Local energies for Rydberg atoms with blockade on an open ladder of four rungs

The bonds ⟨ij⟩ are 1–2, 1–3, 2–4, 3–4, 3–5, 4–6, 5–6, 5–7, 6–8, 7–8. Each atom is 0 or 1 (excited, at energy δ), and bonded atoms are never both excited. Each allowed flip has amplitude −g. Enclose the lowest eigenvalue E₀ for
  (a) g = 2; δ = −1
  (b) g = 3; δ = 0 on sites 1, 2, 7, 8 and −2 elsewhere

Bounds are rounded outwards (lower ones down, upper ones up). Percentages come from the rounded numbers as printed.

(a) No off-diagonal element is positive, so by Perron–Frobenius some ground state is nonnegative and has every symmetry. Up to the site permutations (1 2)(3 4)(5 6)(7 8) and (1 7)(2 8)(3 5)(4 6), the amplitudes (with their weights) are ψ₁ on 00000000 (1), ψ₂ on 10000000 (4), ψ₃ on 00100000 (4), ψ₄ on 10010000 (4), ψ₅ on 10001000 (4), ψ₆ on 10000100 (4), ψ₇ on 10000010 (2), ψ₈ on 10000001 (2), ψ₉ on 00100100 (2), ψ₁₀ on 10011000 (4), ψ₁₁ on 10010010 (4), ψ₁₂ on 10010001 (4), ψ₁₃ on 10011001 (2). The weight w counts the configurations that share an amplitude. H is symmetric for the squared norm Σ wψ², and ⟨H⟩ = Σ wψ(Hψ)/Σ wψ². On the amplitudes, H acts as
  (Hψ)₁ = −8ψ₂ − 8ψ₃
  (Hψ)₂ = −2ψ₁ − ψ₂ − 2ψ₄ − 2ψ₅ − 2ψ₆ − 2ψ₇ − 2ψ₈
  (Hψ)₃ = −2ψ₁ − ψ₃ − 2ψ₄ − 2ψ₅ − 2ψ₆ − 2ψ₉
  (Hψ)₄ = −2ψ₂ − 2ψ₃ − 2ψ₄ − 2ψ₁₀ − 2ψ₁₁ − 2ψ₁₂
  (Hψ)₅ = −2ψ₂ − 2ψ₃ − 2ψ₅ − 2ψ₁₀ − 2ψ₁₂
  (Hψ)₆ = −2ψ₂ − 2ψ₃ − 2ψ₆ − 2ψ₁₁
  (Hψ)₇ = −4ψ₂ − 2ψ₇ − 4ψ₁₁
  (Hψ)₈ = −4ψ₂ − 2ψ₈ − 4ψ₁₂
  (Hψ)₉ = −4ψ₃ − 2ψ₉ − 4ψ₁₀
  (Hψ)₁₀ = −2ψ₄ − 2ψ₅ − 2ψ₉ − 3ψ₁₀ − 2ψ₁₃
  (Hψ)₁₁ = −2ψ₄ − 2ψ₆ − 2ψ₇ − 3ψ₁₁
  (Hψ)₁₂ = −2ψ₄ − 2ψ₅ − 2ψ₈ − 3ψ₁₂ − 2ψ₁₃
  (Hψ)₁₃ = −4ψ₁₀ − 4ψ₁₂ − 4ψ₁₃
The row sums are −16, −13, −11, −12, −10, −8, −10, −10, −10, −11, −9, −11, −12, so E₀ ≥ −16 (Gershgorin).

For any positive ψ, the lowest level is a weighted average of the entry-by-entry ratios Hψ/ψ, as the overlap of ψ with that nonnegative ground state shows. So the least ratio is a lower bound (Barta), while ⟨H⟩ is an upper bound. ψ = (4, 3, 3, 3, 2, 2, 2, 2, 2, 2, 2, 2, 2) gives Hψ = (−48, −33, −29, −30, −24, −20, −24, −24, −24, −24, −20, −24, −24), with ratios of about −12, −11, −9.67, −10, −12, −10, −12, −12, −12, −12, −10, −12, −12. The least gives E₀ ≥ −12, and ⟨H⟩ = (−192 − 396 − 348 − 360 − 192 − 160 − 96 − 96 − 96 − 192 − 160 − 192 − 96)/(16 + 36 + 36 + 36 + 16 + 16 + 8 + 8 + 8 + 16 + 16 + 16 + 8) = −644/59 ≤ −10.9152.

ψ = (20, 15, 13, 14, 12, 8, 10, 13, 12, 13, 8, 14, 15) gives Hψ = (−224, −169, −145, −154, −134, −88, −112, −142, −128, −145, −88, −150, −168), with ratios of about −11.2, −11.27, −11.15, −11, −11.17, −11, −11.2, −10.92, −10.67, −11.15, −11, −10.71, −11.2. The least gives E₀ ≥ −169/15 ≥ −11.2667, and ⟨H⟩ = (−4480 − 10140 − 7540 − 8624 − 6432 − 2816 − 2240 − 3692 − 3072 − 7540 − 2816 − 8400 − 5040)/(400 + 900 + 676 + 784 + 576 + 256 + 200 + 338 + 288 + 676 + 256 + 784 + 450) = −9104/823 ≤ −11.0619.

Hence −11.2667 ≤ E₀ ≤ −11.0619, a gap of 2.9% of the trial energy's depth below the best unsymmetrized configuration (at −4). Numerically (uncertified) E₀ ≈ −11.0664, so the lower bound has 98% of the slack.

(b) Now
  (Hψ)₁ = −12ψ₂ − 12ψ₃
  (Hψ)₂ = −3ψ₁ − 3ψ₄ − 3ψ₅ − 3ψ₆ − 3ψ₇ − 3ψ₈
  (Hψ)₃ = −3ψ₁ − 2ψ₃ − 3ψ₄ − 3ψ₅ − 3ψ₆ − 3ψ₉
  (Hψ)₄ = −3ψ₂ − 3ψ₃ − 2ψ₄ − 3ψ₁₀ − 3ψ₁₁ − 3ψ₁₂
  (Hψ)₅ = −3ψ₂ − 3ψ₃ − 2ψ₅ − 3ψ₁₀ − 3ψ₁₂
  (Hψ)₆ = −3ψ₂ − 3ψ₃ − 2ψ₆ − 3ψ₁₁
  (Hψ)₇ = −6ψ₂ − 6ψ₁₁
  (Hψ)₈ = −6ψ₂ − 6ψ₁₂
  (Hψ)₉ = −6ψ₃ − 4ψ₉ − 6ψ₁₀
  (Hψ)₁₀ = −3ψ₄ − 3ψ₅ − 3ψ₉ − 4ψ₁₀ − 3ψ₁₃
  (Hψ)₁₁ = −3ψ₄ − 3ψ₆ − 3ψ₇ − 2ψ₁₁
  (Hψ)₁₂ = −3ψ₄ − 3ψ₅ − 3ψ₈ − 2ψ₁₂ − 3ψ₁₃
  (Hψ)₁₃ = −6ψ₁₀ − 6ψ₁₂ − 4ψ₁₃
The row sums are −24, −18, −17, −17, −14, −11, −12, −12, −16, −16, −11, −14, −16, so E₀ ≥ −24.

ψ = (6, 4, 4, 4, 3, 2, 3, 3, 4, 4, 2, 3, 4) gives Hψ = (−96, −63, −65, −59, −51, −34, −36, −42, −64, −61, −31, −48, −58), with ratios −16, −15.75, −16.25, −14.75, −17, −17, −12, −14, −16, −15.25, −15.5, −16, −14.5. The least gives E₀ ≥ −17, and ⟨H⟩ = (−576 − 1008 − 1040 − 944 − 612 − 272 − 216 − 252 − 512 − 976 − 248 − 576 − 464)/(36 + 64 + 64 + 64 + 36 + 16 + 18 + 18 + 32 + 64 + 16 + 36 + 32) = −481/31 ≤ −15.5161.

ψ = (16, 10, 11, 9, 8, 6, 6, 7, 10, 9, 5, 7, 8) gives Hψ = (−252, −156, −169, −144, −127, −90, −90, −102, −160, −141, −73, −110, −128), with ratios of about −15.75, −15.6, −15.36, −16, −15.875, −15, −15, −14.57, −16, −15.67, −14.6, −15.71, −16. The least gives E₀ ≥ −16, and ⟨H⟩ = (−4032 − 6240 − 7436 − 5184 − 4064 − 2160 − 1080 − 1428 − 3200 − 5076 − 1460 − 3080 − 2048)/(256 + 400 + 484 + 324 + 256 + 144 + 72 + 98 + 200 + 324 + 100 + 196 + 128) = −7748/497 ≤ −15.5895.

Hence −16 ≤ E₀ ≤ −15.5895, a gap of 3.5% of the trial energy's depth below the best unsymmetrized configuration (at −4). Numerically E₀ ≈ −15.6041, so the lower bound has 96% of the slack.